Width of the first band of the optical superlattice −10 cos 4x − 12 cos 6x

An atom on the infinite line has H = −d²/dx² + V with V = −10 cos 4x − 12 cos 6x, of period π, in recoil units. Bound the width of band 1, counting the lowest as 1.

Bounds are rounded outwards (lower ones down, upper ones up). Percentages, and bounds on the width for this V, come from the printed numbers.

V is even, so by Floquet theory gap n lies between the levels aₙ and bₙ that grow out of cos nx and sin nx. Band 1 runs from a₀ to min(a₁, b₁), and bounding all three as below shows that these are a₀ and a₁. Adding the amplitudes gives V ≥ v = −22.

a₀ is the lowest level among 1, cos 2x, cos 4x, …, where
V × 1 = −10 cos 4x − 12 cos 6x
V cos 2x = −5 cos 2x − 6 cos 4x − 5 cos 6x − 6 cos 8x
V cos 4x = −5 − 6 cos 2x − 5 cos 8x − 6 cos 10x
V cos 6x = −6 − 5 cos 2x − 5 cos 10x − 6 cos 12x
V cos 8x = −6 cos 2x − 5 cos 4x − 5 cos 12x − 6 cos 14x
Twice the mean of f(H − E)g, for f and g up to cos 8x, is the matrix

  [−2E, 0, −10, −12, 0]
  [0, −1 − E, −6, −5, −6]
  [−10, −6, 16 − E, 0, −5]
  [−12, −5, 0, 36 − E, 0]
  [0, −6, −5, 0, 64 − E]

At E = −6.9 its pivots in Gaussian elimination (exact in sign) are 13.8, 5.90, 9.55, 8.35 and −1.45. As one is negative, min–max gives a₀ < −6.9. On the omitted waves H − E ≥ q² + v − E, where q ≥ 10 is the wave number. So the Schur complement is at least the matrix minus Σ uuᵀ/(q² + v − E), with u each wave's column of couplings. For the lower bound take E = −7.06:

omitted | u | denominator
cos 10x | (0, 0, −6, −5, 0) | 100 − 22 + 7.06 = 85.06
cos 12x | (0, 0, 0, −6, −5) | 144 − 22 + 7.06 = 129.06
cos 14x | (0, 0, 0, 0, −6) | 196 − 22 + 7.06 = 181.06

The entries that change are
(3, 3): 23.06 − 36/85.06 ≈ 22.63677
(3, 4): 0 − 30/85.06 ≈ −0.35269
(4, 4): 43.06 − 25/85.06 − 36/129.06 ≈ 42.48715
(4, 5): 0 − 30/129.06 ≈ −0.23245
(5, 5): 71.06 − 25/129.06 − 36/181.06 ≈ 70.66746

The pivots become 14.1, 6.06, 9.61, 8.35 and 0.0172. As none is negative, a₀ ≥ −7.06.

a₁ is the lowest level among cos x, cos 3x, cos 5x, …, where
V cos x = −5 cos 3x − 11 cos 5x − 6 cos 7x
V cos 3x = −5 cos x − 6 cos 3x − 5 cos 7x − 6 cos 9x
V cos 5x = −11 cos x − 5 cos 9x − 6 cos 11x
V cos 7x = −6 cos x − 5 cos 3x − 5 cos 11x − 6 cos 13x
V cos 9x = −6 cos 3x − 5 cos 5x − 5 cos 13x − 6 cos 15x
Up to cos 9x the matrix is

  [1 − E, −5, −11, −6, 0]
  [−5, 3 − E, 0, −5, −6]
  [−11, 0, 25 − E, 0, −5]
  [−6, −5, 0, 49 − E, 0]
  [0, −6, −5, 0, 81 − E]

At E = −6.97 its pivots are 7.97, 6.83, 9.82, 10.3 and −0.346. As one is negative, a₁ < −6.97. For the lower bound take E = −7.04:

omitted | u | denominator
cos 11x | (0, 0, −6, −5, 0) | 121 − 22 + 7.04 = 106.04
cos 13x | (0, 0, 0, −6, −5) | 169 − 22 + 7.04 = 154.04
cos 15x | (0, 0, 0, 0, −6) | 225 − 22 + 7.04 = 210.04

The entries that change are
(3, 3): 32.04 − 36/106.04 ≈ 31.7005
(3, 4): 0 − 30/106.04 ≈ −0.2829
(4, 4): 56.04 − 25/106.04 − 36/154.04 ≈ 55.5705
(4, 5): 0 − 30/154.04 ≈ −0.1948
(5, 5): 88.04 − 25/154.04 − 36/210.04 ≈ 87.7063

The pivots become 8.04, 6.93, 9.90, 10.5 and 3.01. As none is negative, a₁ ≥ −7.04.

So −0.14 ≤ a₁ − a₀ ≤ 0.09, which gives no useful lower bound on the width. With other numbers of waves in each sector:

waves | a₀ | a₁ | uncertainty/width | time
1 | [−19, 1] | [−16, 2] | 4.3×10⁵% | 3 ms
2 | [−15, 0] | [−11.2, −3.0] | 2.6×10⁵% | 3 ms
3 | [−8.8, −4.6] | [−7.7, −5.7] | 7.0×10⁴% | 3 ms
4 | [−7.26, −6.46] | [−7.11, −6.75] | 1.3×10⁴% | 3 ms
5 | [−7.06, −6.90] | [−7.032, −6.970] | 2492% | 3 ms
6 | [−7.035, −7.011] | [−7.0230, −7.0150] | 359% | 2 ms
7 | [−7.0313, −7.0286] | [−7.02213, −7.02129] | 40% | 2 ms
8 | [−7.03099, −7.03071] | [−7.022057, −7.021976] | 4.1% | 2 ms
9 | [−7.030961, −7.030938] | [−7.0220512, −7.0220449] | 0.33% | 2 ms
10 | [−7.0309595, −7.0309578] | [−7.02205077, −7.02205036] | 0.024% | 3 ms
11 | [−7.03095935, −7.03095924] | [−7.02205076, −7.02205072] | 0.0017% | 3 ms

The width therefore lies in [0.00890848, 0.00890863], about 0.89% of the free value 1 − 0. Against a₁ ≈ −7.02205, the upper bound from five waves, −6.97087, is 0.05118 too high and the lower one, −7.03194, is 0.00989 too low. Using the smallest denominator throughout would leave it 0.01360 too low. Aronszajn's projection of V − v on the same waves leaves it 0.00573 too low.

A band's Wannier function is centred on x = 0 if its two edges have the same parity, and on π/2 otherwise (Kohn, Zak). Certified with up to 24 waves, and rounded outwards:

band | bottom | top | centre
1 | a₀ ≥ −7.0310 | a₁ ≤ −7.0220 | 0
2 | b₁ ≥ −1.0499 | a₂ ≤ −0.9536 | π/2
3 | b₂ ≥ 4.7413 | a₃ ≤ 5.0769 | π/2

Changing one amplitude:

amplitude of cos 6x | width of band 1
12 | [0.00890, 0.00891]
0 | [0.474, 0.475]
−6 | [0.0389, 0.0390]
−12 | [0.00890, 0.00891]
−24 | [0.000834, 0.000835]
−36 | [0.000107, 0.000108]